A waveguide of width 4 with two bulges

x | 0 | 2 | 3 | 5 | 7 | 13 | 15 | 17 | 21 | 25
ceiling | 4 | 7 | 6 | 8 | 8 | 9 | 9 | 7 | 6 | 4
floor | 0 | 1 | 1 | 0 | 0 | 1 | 1 | 0 | 1 | 0

Two hard walls run straight between these heights, and level beyond them. Bound the eigenvalues λₙ of −∇² below the continuum.

Bounds are rounded outwards (lower ones down, upper ones up), and all levels with the potential V are rounded down. Gaps and percentages come from the printed numbers, and a percentage after "at most" is rounded up.

The continuum's edge is π²/16 = 0.6168503. A cross-section of width w costs at least V = π²/w², so the lowest level of −f″ + Vf is a lower bound. Trial states f(x) times the local transverse ground state instead see W = V + (π²(a² + ab + b²)/3 + (a − b)²/4)/w², where a and b are the floor's and ceiling's slopes. So every level of −f″ + Wf is an upper bound (Born–Huang).

x | w | a, b | Ww²
0 to 2 | 4 to 6 | 1/2, 3/2 | 25π²/12 + 1/4 = 20.81
2 to 3 | 6 to 5 | 0, −1 | 4π²/3 + 1/4 = 13.41
3 to 5 | 5 to 8 | −1/2, 1 | 5π²/4 + 9/16 = 12.90
5 to 7 | 8 | 0, 0 | π² = 9.870
7 to 13 | 8 | 1/6, 1/6 | 37π²/36 = 10.14
13 to 15 | 8 | 0, 0 | π² = 9.870
15 to 17 | 8 to 7 | −1/2, −1 | 19π²/12 + 1/16 = 15.69
17 to 21 | 7 to 5 | 1/4, −1/4 | 49π²/48 + 1/16 = 10.14
21 to 25 | 5 to 4 | −1/4, −1/2 | 55π²/48 + 1/64 = 11.32

At the energy edge − κ², the solution that decays on the left starts with f′/f = κ. By Sturm, a level lies lower exactly if f has a node or ends with f′/f < −κ. In unit steps, integrate with each step's least V at κ = 0.67, and with its largest W at κ = 0.64. The integration carries unrounded values.

to x | w there | least V | f′/f | largest W | f′/f
1 | 5 | 0.395 | 0.543 | 1.301 | 0.985
2 | 6 | 0.274 | 0.423 | 0.832 | 0.827
3 | 5 | 0.274 | 0.373 | 0.536 | 0.644
4 | 13/2 | 0.234 | 0.320 | 0.516 | 0.583
5 | 8 | 0.154 | 0.232 | 0.305 | 0.433
6 | 8 | 0.154 | 0.177 | 0.154 | 0.263
7 | 8 | 0.154 | 0.139 | 0.154 | 0.165
8 | 8 | 0.154 | 0.109 | 0.158 | 0.099
9 | 8 | 0.154 | 0.086 | 0.158 | 0.045
10 | 8 | 0.154 | 0.067 | 0.158 | −0.005
11 | 8 | 0.154 | 0.050 | 0.158 | −0.054
12 | 8 | 0.154 | 0.034 | 0.158 | −0.110
13 | 8 | 0.154 | 0.020 | 0.158 | −0.180
14 | 8 | 0.154 | 0.006 | 0.154 | −0.286
15 | 8 | 0.154 | −0.008 | 0.154 | −0.480
16 | 15/2 | 0.154 | −0.022 | 0.279 | −0.771
17 | 7 | 0.175 | −0.015 | 0.320 | −2.572
18 | 13/2 | 0.201 | 0.018 | 0.240 | node
19 | 6 | 0.234 | 0.081 | 0.282 | –
20 | 11/2 | 0.274 | 0.170 | 0.335 | –
21 | 5 | 0.326 | 0.276 | 0.406 | –
22 | 19/4 | 0.395 | 0.388 | 0.502 | –
23 | 9/2 | 0.437 | 0.468 | 0.559 | –
24 | 17/4 | 0.487 | 0.532 | 0.627 | –
25 | 4 | 0.546 | 0.590 | 0.708 | –

The first ends above −0.67 with no node, so no level is below 0.1679. The second has a node, so λ₁ ≤ 0.2073. These and finer steps give these levels, where with V only the first is a bound:

step | levels with V | with W
1 | 0.1807, 0.2542, 0.3560, 0.4638, 0.5665 | 0.2011, 0.3138, 0.4365, 0.5763
1/4 | 0.1836, 0.2640, 0.3723, 0.4823, 0.5818 | 0.1982, 0.3029, 0.4190, 0.5538
1/32 | 0.1844, 0.2669, 0.3773, 0.4884, 0.5866 | 0.1974, 0.2999, 0.4142, 0.5475

Cutting off a lead 1.5 widths down with a Robin wall of coefficient κ leaves a tail that costs at least its threshold minus κ². So λₙ is at least the smaller of that and the cut region's n-th level, which finite elements bound by Lehmann–Goerisch. The same functions, with tails that decay at the rate κ, give upper bounds. Binding is the edge minus the upper bound.

n | κ | lower | upper | binding/edge | gap/binding
1 | 0.651 | 0.192931 | 0.192932 | 68.7% | 0.00024%
2 | 0.5752 | 0.285852 | 0.285853 | 53.7% | 0.00030%
3 | 0.4707 | 0.395152 | 0.395153 | 35.9% | 0.00045%
4 | 0.3138 | 0.518349 | 0.518352 | 16.0% | 0.0030%
5 | 0.0009998 | 0.6168492 | – | at most 0.00018% | –

Neumann cuts at x = 0 and 25 leave level 6 at or above 0.6831, so between 4 and 5 levels lie below the edge. Of the binding energies of the first four, in steps of 1/32, V gives 102%, 106%, 108% and 130%, and W gives 99%, 96%, 91% and 70%.